Forces and potentials from energy bounds for ¹Σg⁺, ³Σu⁺, ¹Σu⁺ and ³Πu in Li₂⁴⁺ at R = 0.5 bohr

Two electrons move in the continuum around fixed nuclei: Li(1) and Li(2) are a distance R apart, where R = 0.5. In atomic units Ĥ = h₁ + h₂ + 1/r₁₂, with h = −∇²/2 − 3/r_Li(1) − 3/r_Li(2). Energies omit the nuclear repulsion, 9/0.5 = 18. The point group is D∞h, of whose rotations about the z axis only multiples of 45° are used to sort the states. In each of the sectors ¹Σg⁺ (totally symmetric), ³Σu⁺ (transforming like z), ¹Σu⁺ and ³Πu (transforming like x), the levels are E₀ ≤ E₁ ≤ …, with each multiplet counted once. What does an enclosure of E₀ prove about the exact state?

Bounds are rounded outwards (lower ones and ρ down, upper ones up), and the factor 2λ + 2c − s is rounded up. Relative widths come from the printed numbers.

Certified lower bounds on the levels of h include −11.242 (1σg), −5.609 (1σu), −4.066 (1πu), −3.498 (2σg), −2.254 (2σu), −2.064 (3σg), −1.871 (2πu), −1.224 (3σu) and −1.132 (3πu). Their sums bound the levels of Ĥ, as the repulsion is positive. Bazley's projection, 1/r₁₂ ≥ (Q r₁₂ Q)⁻¹ with Q spanned by the pairs of 41 orbitals, restores part of it:

sector | some low configurations without repulsion | Bazley's E₀ ≥ | Bazley's E₁ ≥
¹Σg⁺ | (1σg)² −22.484, 1σg 2σg −14.740, 1σg 3σg −13.306 | −20.446 | −13.825
³Σu⁺ | 1σg 1σu −16.851, 1σg 2σu −13.496, 1σg 3σu −12.466 | −15.605 | −12.900
¹Σu⁺ | 1σg 1σu −16.851, 1σg 2σu −13.496, 1σg 3σu −12.466 | −15.124 | −12.838
³Πu | 1σg 1πu −15.308, 1σg 2πu −13.113, 1σg 3πu −12.374 | −14.264 | −12.598

A normalized ψ of K correlated Gaussians has λ = ⟨Ĥ⟩ and r = (Ĥ − λ)ψ. Even with half its kinetic energy, h is certified to stay above −16.6. So with T the electrons' kinetic energy and any s > 0, Ĥ + c ≥ (T + s)/2 for c = 33.2 + s/2. Given ρ ≤ E₁ and μ ≥ ⟨r|(Ĥ + c)⁻¹|r⟩, the weighted Temple inequality bounds λ − E₀ by ε = μ(ρ + c)/(ρ − λ). Where Bazley's bound on E₀ is closer, ε is the distance to that. The part χ of ψ orthogonal to the exact state lies above ρ and has ⟨χ|Ĥ − E₀|χ⟩ ≤ ε, so ‖χ‖² ≤ b = ε/(ρ − λ) and ⟨χ|T|χ⟩ ≤ τ = 2ε + (2λ + 2c − s)b. By hydrogen's inequality ⟨χ|1/r|χ⟩ ≤ ‖χ‖‖∇χ‖, its 1/r₁₂ is at most √(bτ), and its Σ1/r over both electrons twice that. For an operator A ≥ 0, √⟨A⟩ obeys the triangle inequality, so the exact mean lies between the two values (√⟨ψ|A|ψ⟩ ± √⟨χ|A|χ⟩)², once the larger is divided by 1 − b. Each step is rounded outwards, with μ covering the rounding of λ, and each ± has one more unit in its last digit for the rounding of the root before it.

¹Σg⁺ has ρ = −13.825, s = 10 and c = 38.2. Some smaller bases give:

K | λ | μ | ε | b | τ | √(T in ψ) ± √τ | exact T
16 | −20.3128 | 0.00429 | 0.0162 | 0.00250 | 0.0969 | 3.476 ± 0.313 | [10.0, 14.4]
32 | −20.31446 | 0.000351 | 0.00132 | 0.000204 | 0.00790 | 3.4766 ± 0.0890 | [11.4, 12.8]
64 | −20.3145957 | 1.99×10⁻⁵ | 0.0000748 | 1.16×10⁻⁵ | 0.000449 | 3.4767 ± 0.0213 | [11.93, 12.24]

At K = 128 (16 s), λ = −20.31460221 and μ = 1.73×10⁻⁶. Rounding up, ε = 0.00000650, b = 0.00000650/6.48960221 = 1.01×10⁻⁶, τ = 2·0.00000650 + 25.78·1.01×10⁻⁶ = 3.91×10⁻⁵ and √(bτ) = 6.29×10⁻⁶.

A | mean in ψ | its root ± √(bound in χ) | exact mean | relative width
T | 12.087174 | 3.47666 ± 0.00627 | [12.043, 12.131] | 0.73%
1/r₁₂ | 2.064713 | 1.43691 ± 0.00252 | [2.057, 2.072] | 0.73%
Σ1/r_Li(1) | 5.744415 | 2.39675 ± 0.00356 | [5.727, 5.762] | 0.61%

³Σu⁺ has ρ = −12.9, s = 10 and c = 38.2. Some smaller bases give:

K | λ | μ | ε | b | τ | √(T in ψ) ± √τ | exact T
16 | −15.5780 | 0.00927 | 0.0270 | 0.0101 | 0.411 | 3.556 ± 0.643 | [8.4, 17.9]
32 | −15.58165 | 0.000785 | 0.00741 | 0.00277 | 0.113 | 3.556 ± 0.338 | [10.3, 15.3]
64 | −15.581923 | 4.07×10⁻⁵ | 0.000384 | 0.000144 | 0.00585 | 3.5560 ± 0.0766 | [12.1, 13.2]

At K = 128 (11 s), λ = −15.5819372 and μ = 6.33×10⁻⁶. Rounding up, ε = 0.0000598, b = 0.0000598/2.6819372 = 2.23×10⁻⁵, τ = 2·0.0000598 + 35.24·2.23×10⁻⁵ = 0.000906 and √(bτ) = 0.000143.

A | mean in ψ | its root ± √(bound in χ) | exact mean | relative width
T | 12.64535 | 3.5560 ± 0.0302 | [12.43, 12.87] | 3.5%
1/r₁₂ | 1.23012 | 1.1091 ± 0.0121 | [1.203, 1.258] | 4.5%
Σ1/r_Li(1) | 4.90957 | 2.2158 ± 0.0171 | [4.83, 4.99] | 3.3%

¹Σu⁺ has ρ = −12.838, s = 10 and c = 38.2. Some smaller bases give:

K | λ | μ | ε | b | τ | √(T in ψ) ± √τ | exact T
32 | −15.0004 | 0.00138 | 0.0162 | 0.00750 | 0.306 | 3.390 ± 0.555 | [8.0, 15.7]
64 | −15.00093 | 9.21×10⁻⁵ | 0.00108 | 0.000500 | 0.0204 | 3.390 ± 0.144 | [10.5, 12.5]
128 | −15.000969 | 9.01×10⁻⁶ | 0.000106 | 4.91×10⁻⁵ | 0.00200 | 3.3901 ± 0.0449 | [11.19, 11.80]

At K = 256 (49 s), λ = −15.0009717 and μ = 1.81×10⁻⁶. Rounding up, ε = 0.0000213, b = 0.0000213/2.1629717 = 9.85×10⁻⁶, τ = 2·0.0000213 + 36.40·9.85×10⁻⁶ = 0.000402 and √(bτ) = 6.30×10⁻⁵.

A | mean in ψ | its root ± √(bound in χ) | exact mean | relative width
T | 11.49258 | 3.3901 ± 0.0202 | [11.35, 11.64] | 2.5%
1/r₁₂ | 1.658226 | 1.28772 ± 0.00795 | [1.637, 1.679] | 2.5%
Σ1/r_Li(1) | 4.69196 | 2.1661 ± 0.0114 | [4.642, 4.742] | 2.1%

³Πu has ρ = −12.598, s = 10 and c = 38.2 (its Gaussians also reach ³Φu, which Bazley's bound puts above −12.152). Some smaller bases give:

K | λ | μ | ε | b | τ | √(T in ψ) ± √τ | exact T
16 | −14.2500 | 0.00236 | 0.0140 | 0.00848 | 0.350 | 3.045 ± 0.593 | [6.0, 13.4]
32 | −14.25108 | 0.000253 | 0.00392 | 0.00238 | 0.0981 | 3.045 ± 0.315 | [7.4, 11.4]
64 | −14.251171 | 5.02×10⁻⁵ | 0.000778 | 0.000471 | 0.0195 | 3.045 ± 0.141 | [8.4, 10.2]

At K = 128 (24 s), λ = −14.251186 and μ = 9.21×10⁻⁶. Rounding up, ε = 0.000143, b = 0.000143/1.653186 = 8.65×10⁻⁵, τ = 2·0.000143 + 37.90·8.65×10⁻⁵ = 0.00357 and √(bτ) = 0.000556.

A | mean in ψ | its root ± √(bound in χ) | exact mean | relative width
T | 9.27142 | 3.0449 ± 0.0599 | [8.91, 9.65] | 8.0%
1/r₁₂ | 1.00612 | 1.0031 ± 0.0237 | [0.959, 1.055] | 9.5%
Σ1/r_Li(1) | 4.08812 | 2.0219 ± 0.0335 | [3.95, 4.23] | 6.8%

The total energy E is E₀ ∈ [λ − ε, λ] plus the centres' own 18. The virial theorem gives the force on a uniform stretch, −R dE/dR = E + ⟨T⟩:

state | E | E + ⟨T⟩ | dE/dR | the frame tends to
¹Σg⁺ | [−2.3147, −2.3146] | [9.7283, 9.8164] | [−19.64, −19.45] | expand
³Σu⁺ | [2.4180, 2.4181] | [14.8480, 15.2881] | [−30.58, −29.69] | expand
¹Σu⁺ | [2.9990, 2.9991] | [14.3490, 14.6391] | [−29.28, −28.69] | expand
³Πu | [3.7486, 3.7489] | [12.6586, 13.3989] | [−26.8, −25.3] | expand

The exact means are ordered as follows.
T: ³Πu < ¹Σu⁺ < ¹Σg⁺ < ³Σu⁺
1/r₁₂: ³Πu < ³Σu⁺ < ¹Σu⁺ < ¹Σg⁺
Σ1/r_Li(1): ³Πu < ¹Σu⁺ < ³Σu⁺ < ¹Σg⁺